Ground state of 24 particles with the inverse-cube repulsion 1/r³ on a cone

24 identical classical particles lie on the cone z = 4ρ, ρ ≤ 1 (ρ is the distance from the z axis). Each of the 276 pairs adds v = 1/r³, with r the straight-line distance. Enclose the lowest energy E₀ over all configurations.

Bounds are rounded outwards (lower ones down, upper ones up). Gaps come from the printed bounds.

The tangent in r² at r = 3.07 gives v ≥ 0.086402 − 0.0055005r² (rounded outwards). All points lie in a ball of squared radius 289/64, so Σ_pairs r² ≤ 2601, and E₀ ≥ 9. A regular 24-gon at ρ = 1 has the distances 0.261, 0.518, 0.765, 1, 1.218, 1.414, 1.587, 1.732, 1.848, 1.932, 1.983, 2. Unrounded, they give v = 56.2, 7.21, 2.23, 1.00, 0.554, 0.354, 0.250, 0.192, 0.159, 0.139, 0.128, 0.125, so E₀ ≤ 1644.

The best of 600 numerical descents (point group C1), with its particles grouped by place on the meridian, and with distances and energies from the unrounded positions:
particles | ρ | z | azimuths φ (°) | nearest r | Σv within
1 | 0 | 0 | – | 0.644 | 0
1 | 0.156 | 0.624 | 205 | 0.644 | 0
1 | 0.279 | 1.115 | 27 | 0.656 | 0
1 | 0.366 | 1.463 | 215 | 0.731 | 0
2 | 0.45 to 0.46 | 1.79 to 1.83 | 98 325 | 0.77 to 0.78 | 1.733
4 | 0.58 to 0.64 | 2.32 to 2.55 | 28 120 203 286 | 0.8 to 0.83 | 6.990
6 | 0.79 to 0.83 | 3.18 to 3.32 | 54 113 173 233 293 351 | 0.8 to 0.81 | 14.025
8 | 1 | 4 | 0 44 89 136 180 224 269 316 | 0.75 to 0.76 | 22.522
Pairs between rows add 94.433. The total, verified and rounded up, gives E₀ ≤ 139.8.

Let K(x, x′) = Σ_m K_m(s, s′) cos m(φ − φ′), s being the place on the meridian. If each K_m is a positive semidefinite form in a few functions of s, then Σ_ij K, with i = j included, is a sum of squares. Subtracting it and sharing the one-body terms among the pairs gives E₀ ≥ 276 min [v − 2K(x, x′) + W(x) + W(x′)] with W = −K(x, x)/23. With functions adapted to the trial configuration above, a semidefinite program picks K at sampled positions, and the minimum is then bounded rigorously on small cells that cover all positions. Its dual, the relaxed optimum, is a pair distribution that no configuration need have. The table gives its (uncertified) particle count and mean z in zones cut midway between the rows above. Gaps are relative to 24a|v′(a)| = 161, with a = 0.765 the median nearest distance.
functions for m = 0, 1, … | relaxed optimum | lower bound | gap | seconds
6 3 1 | 2.32 at 0.05, 0.06 at 0.73, 1.79 at 1.14, 0.13 at 1.53, 1.77 at 1.84, 4.33 at 2.64, 0.96 at 3.07, 12.64 at 4 | 76.8 | 39% | 7.5
8 5 3 2 | 1.44 at ≈0, 0.34 at 0.65, 1.87 at 1.1, 0.4 at 1.4, 1.51 at 1.87, 3.28 at 2.43, 4.21 at 3.08, 10.95 at 3.99 | 111.4 | 18% | 9.0
11 8 6 4 3 1 | 1.05 at ≈0, 1.14 at 0.71, 0.51 at 1.07, 1.58 at 1.51, 1.14 at 1.81, 3.68 at 2.38, 5.36 at 3.14, 9.54 at 3.99 | 131.9 | 4.9% | 11
13 12 10 8 6 5 4 2 1 | 0.97 at ≈0, 1 at 0.62, 1.07 at 1.14, 0.75 at 1.45, 2.22 at 1.81, 4 at 2.47, 5.66 at 3.22, 8.33 at 4 | 137.2 | 1.6% | 24
13 12 12 11 10 8 6 5 3 2 1 1 | 0.97 at ≈0, 1 at 0.62, 1.07 at 1.13, 0.91 at 1.49, 2.05 at 1.83, 4.03 at 2.47, 5.63 at 3.22, 8.34 at 4 | 137.6 | 1.4% | 35

A harmonic costs nothing on a thin ring where its own sum vanishes. On the trial's largest row, the unrounded angles give Σ_ij cos m(φ − φ′) = 0.0003, 0.03, 4×10⁻⁵, 0.02, 0.0002, 0.23, 0.01, 63.04, 0.03, 0.71, 0.0003 for m = 1 to 11. Of the best kernel's gap of 2.2 (with shares from unrounded values), 15% is the trial's Σ_ij K, led by m = 0 (7%). Passing from sampled positions to whole cells loses 60%, and the rest is pairs above the minimum.

The number n of particles with z < 3.625 is 16 in the trial and 15.66 in the best kernel's relaxed optimum. Once n is fixed, pairs with two, one or no particles there can have separate minima. For n = 16 a new kernel gives 120 × 0.5355 + 128 × 0.4818 + 28 × 0.4454 ≥ 138.4. One more kernel is made for n = 0 to 15 together and one for n = 17 to 24 together (88 s in all), and each n takes the best bound from any kernel, the earlier ones included:
n | E, at least
0 to 13 | 142.8
14 | 140.8
15 | 138.9
16 | 138.4
17 | 140.5
18 | 143.3
19 to 24 | 145.8
Bounds above 139.8 rule out all but n = 15 and 16 for a ground state. In all, 138.4 ≤ E₀ ≤ 139.8, a gap of 0.87% against the tangent's 81%.